Exact dimer ground states of a spin-(1, 1, ½, ½) chain with two dimers per cell

Each cell n ∈ ℤ has spins aₙ, bₙ, cₙ and dₙ of lengths 1, 1, ½ and ½ (ħ = 1), in that order. With Tₙ = aₙ + bₙ and Uₙ = cₙ + dₙ,

H = D + λV, D = Σₙ [0.5 Tₙ² + 0.5 Uₙ²], V = Σₙ [dₙ·Tₙ₊₁ − cₙ·Tₙ − bₙ₊₁·Tₙ].

Singlets on these dimers have energy 0. Bracket the range −λ₋ ≤ λ ≤ λ₊ in which no state is lower.

Bounds are rounded outwards (lower ones down, upper ones up), but values after ≈ are rounded to the nearest. Percentages come from the printed bounds.

If C is a spin, or a sum of spins, outside a dimer of total spin T, and has length at most ℓ, then −r T²/2 ≤ C·T ≤ ℓ T²/2, with r = 1 for ℓ = ½ and ℓ + 1 otherwise, the triplet being the worst case. H ≥ 0 as long as each dimer's term in D pays for its terms in λV.

For λ > 0, the terms of V, grouped by dimer, obey dₙ₋₁·Tₙ − (cₙ + bₙ₊₁)·Tₙ ≥ −(1 + 3/2) Tₙ²/2, so λ₊ ≥ 2/5. H is also the sum of the translates of

(1/3) T₁² + (1/6) T₂² + 0.5 U₁² + λ[d₁·T₂ − c₁·T₁ − b₂·T₁],

which on a₁…b₂ first turns negative at |λ| = 0.6384 for total spin 1, 0.6355 for 2, 0.7254 for 3 and 0.7895 for 4 (and no sooner for any other), so λ₊ ≥ 0.635.

Any state with ⟨λV⟩ < 0 wins once |λ| > ⟨D⟩/|⟨V⟩|. Trial states that gained little or nothing are left out. As a product state that repeats every cell, couple c₁ + a₂ (spin 3/2) with d₁ to total spin 1, pointing up, so that ⟨c₁·d₁⟩ = −5/12, ⟨d₁·a₂⟩ = −5/6, ⟨cᶻ₁⟩ = 5/12, ⟨aᶻ₂⟩ = 5/6 and ⟨dᶻ₁⟩ = −1/4; point b₁ up. Per cell this has ⟨D⟩ = 19/6 and ⟨V⟩ = −265/72, so λ₊ ≤ 228/265 ≈ 0.8604. The best state of a finite run, with singlets elsewhere, gives λ₊ ≤ 0.8096 on c₁…b₃ (total spin 1) and 0.7950 on c₁…d₃ (1). Matrix-product states of bond dimension χ give λ₊ ≤ 1.5321/2.2070 ≤ 0.6943 (χ = 8) and 1.4423/2.0938 ≤ 0.6889 (χ = 16). The shares printed above for a₁…b₂ are rounded, so its optimized bound below is higher. Sharing each term among its copies in a cluster, equally or optimally, gives these lower bounds on λ₊:

best cluster tried of each length | equal shares | optimized | short of 0.6889 by | time
a₁…b₂ | 0.557 | 0.636 | 7.7% | 0.05 s
a₁…c₂ | 0.587 | 0.636 | 7.7% | 0.08 s
a₁…d₂ | 0.575 | 0.636 | 7.7% | 0.2 s
a₁…a₃ | 0.575 | 0.636 | 7.7% | 1 s
c₁…d₃ | 0.515 | 0.637 | 7.5% | 3 s

So 0.637 ≤ λ₊ ≤ 0.6889. The lower bound comes from the row c₁…d₃, and the upper from the state with χ = 16, by separate certificates that are not printed.

For λ < 0, the terms of −V, grouped by dimer, obey (cₙ + bₙ₊₁)·Tₙ − dₙ₋₁·Tₙ ≥ −(5/2 + 1/2) Tₙ²/2, so λ₋ ≥ 1/3. H is also the sum of the translates of

(5/12) T₁² + (1/12) T₂² + 0.5 U₁² + λ[d₁·T₂ − c₁·T₁ − b₂·T₁],

which on a₁…b₂ first turns negative at |λ| = 0.9350 for total spin 0, 0.4834 for 1, 0.6215 for 2 and 0.9885 for 3 (and no sooner for any other), so λ₋ ≥ 0.483.

As a product state that repeats every two cells, couple c₁ + b₂ (spin 3/2) with a₁ to total spin ½, pointing up, so that ⟨a₁·c₁⟩ = −5/6, ⟨a₁·b₂⟩ = −5/3, ⟨cᶻ₁⟩ = 5/18, ⟨bᶻ₂⟩ = 5/9 and ⟨aᶻ₁⟩ = −1/3; likewise c₂ + b₃ with a₂, pointing down; point d₁ up and d₂ down. Per cell this has ⟨D⟩ = 83/27 and ⟨V⟩ = 92/27, so λ₋ ≤ 83/92 ≈ 0.9022. Finite runs give λ₋ ≤ 0.7760 on a₁…b₂ (total spin 1), 0.7144 on c₁…b₃ (1) and 0.6929 on c₁…d₃ (1). Matrix-product states give λ₋ ≤ 0.8409/1.3266 ≤ 0.6339 (χ = 8), 0.6998/1.1724 ≤ 0.5969 (χ = 16) and 0.7146/1.2039 ≤ 0.5936 (χ = 32). Clusters give these lower bounds on λ₋:

best cluster tried of each length | equal shares | optimized | short of 0.5936 by | time
a₁…b₂ | 0.430 | 0.483 | 19% | 0.04 s
a₁…c₂ | 0.425 | 0.483 | 19% | 0.1 s
a₁…d₂ | 0.439 | 0.483 | 19% | 0.2 s
a₁…a₃ | 0.439 | 0.483 | 19% | 1 s
c₁…d₃ | 0.420 | 0.484 | 18% | 4 s

So 0.484 ≤ λ₋ ≤ 0.5936. The lower bound comes from the row c₁…d₃, and the upper from the state with χ = 32, by separate certificates that are not printed.